A spin-4 Bose gas with collision energies 5, 2, 1, 0, 2: bounds for all particle numbers

N bosons of spin f = 4 share one spatial mode, so each has 9 states. With n_F the number of pairs of total spin F = 0, 2, 4, 6, 8,
H = 5 n₀ + 2 n₂ + n₄ + 2 n₈.
Bound the ground-state energy E_N for every N, and the energy per pair e = lim 2E_N/N².

Bounds are rounded outwards (lower ones down, upper ones up). Gaps and percentages come from the printed numbers, and pair fractions are rounded to sum to 1.

The energy per pair is linear in the fractions x_F of pairs with each F, and any condensate bounds it from above. In one Zeeman state the x_F are squared Clebsch–Gordan coefficients, and the energies are about 2 for |4⟩, 1.067 for |3⟩, 1.176 for |2⟩, 1.396 for |1⟩ and 1.767 for |0⟩. The lowest has x = (0, 0, 0, 7/15, 8/15). Among all superpositions of two Zeeman states, the following have the two lowest interior minima. The state √p |3⟩ + √(1 − p) |−1⟩ has (16/15) p² + (4192/3003) (1 − p)² + (240/143) p(1 − p), which is at most 1.0007 at p = 0.71. The state √p |3⟩ + √(1 − p) |−2⟩ has (16/15) p² + (841/715) (1 − p)² + (3886/2145) p(1 − p), which is 15979/15873 ≤ 1.0067 at p = 116/185. Varying all 9 amplitudes gives e ≤ 0.9976, with x ≈ (0, 0.127, 0.031, 0.486, 0.356).

For k = 1, …, 8, the rank-k multipole's square, N + 2 Σ R_k(F) n_F with the 6j symbol R_k(F) = 9{4 4 F; 4 4 k}, isn't negative. So G_k = Σ R_k(F) x_F ≥ −1/(N − 1), which tends to 0. Minimizing over the x_F under such conditions bounds e from below. Start from e ≥ 0 at x₆ = 1, and each time impose the violated one that gains most. Bounds come from the unrounded minima.
1. G₂ = (1540 x₀ + 883 x₂ − 230 x₄ − 791 x₆ + 784 x₈)/1540 is −0.514 there. Imposing G₂ ≥ 0 gives e ≥ 0.9450, at x₂ ≈ 0.473 and x₆ ≈ 0.527. In its place, G₃ (which was −0.15) would give 0.2458.
2. G₃ = (−770 x₀ − 167 x₂ + 365 x₄ − 119 x₆ + 196 x₈)/770 is −0.184 there. Imposing G₃ ≥ 0 gives e ≥ 0.9915, at x₂ ≈ 0.103, x₆ ≈ 0.504 and x₈ ≈ 0.393. In its place, G₆ (which was −0.13) would give 0.9777 and G₁ (which was −0.38) would give 0.9728.
All 8 now hold. As Σ x_F = 1,
5 x₀ + 2 x₂ + x₄ + 2 x₈ = 1294/1305 + (484/261) G₂ + (22/87) G₃ + (349/145) x₀ + (24/145) x₄,
so for every N, (1294/1305) N(N − 1) − (550/261) N ≤ 2E_N ≤ 0.9976 N(N − 1).

Unrounded, the best condensate has G₁ ≈ 0.19, G₂ ≈ 2.9×10⁻⁶, G₃ ≈ 0.0030, G₄ ≈ 0.18, G₅ ≈ 0.26, G₆ ≈ 0.050, G₇ ≈ 0.071, G₈ ≈ 0.070. With its energy rounded up to 0.9976, the excess of 0.0061 over 0.9915 comes from the certificate's terms (multiplier times value in the unrounded state), led by (24/145)·0.0314 for x₄ (85%) and (22/87)·0.00304 for G₃ (13%). The other 2% is rounding and smaller terms.

Any q of the bosons have at least the q-particle ground energy, so that energy per pair also bounds e. It can be taken for the plain H, or after subtracting the best multiples of the G_k.
q | levels | e ≥, plain | e ≥, with G_k | gap | time
2 | 5 | 0.0000 | 0.9915 | 2.1% | <1 ms
3 | 13 | 0.3976 | 0.9915 | 2.1% | 90 ms
4 | 33 | 0.6221 | 0.9915 | 2.1% | 0.1 s
6 | 151 | 0.7640 | 0.9925 | 1.8% | 0.3 s
8 | 526 | 0.8266 | 0.9932 | 1.5% | 1 s
Gaps are shares of 58/45 − 0.9976, the gain over the mean pair energy. So 0.9932 ≤ e ≤ 0.9976, with the lower bound from the row q = 8, whose own certificate isn't printed. With the energy capped at that upper bound, the linear program proves that the optimal condensate has x₀ ≤ 0.003 and a spin per boson, √(20 G₁), of 1.80 to 2.59.

At finite N, the bounds on E_N are:
N | ≥ (same certificate) | ≥ (linear program at this N) | ≤ (diagonalization) | ≤ (condensate)
6 | 8.5 | 8.6 | 11.5 | 15.0
8 | 19.3 | 19.3 | 23.2 | 28.0
9 | 26.2 | 26.2 | 30.7 | 36.0
12 | 52.8 | 52.8 | 58.9 | 65.9
16 | 102.1 | 102.1 | 110.5 | 119.8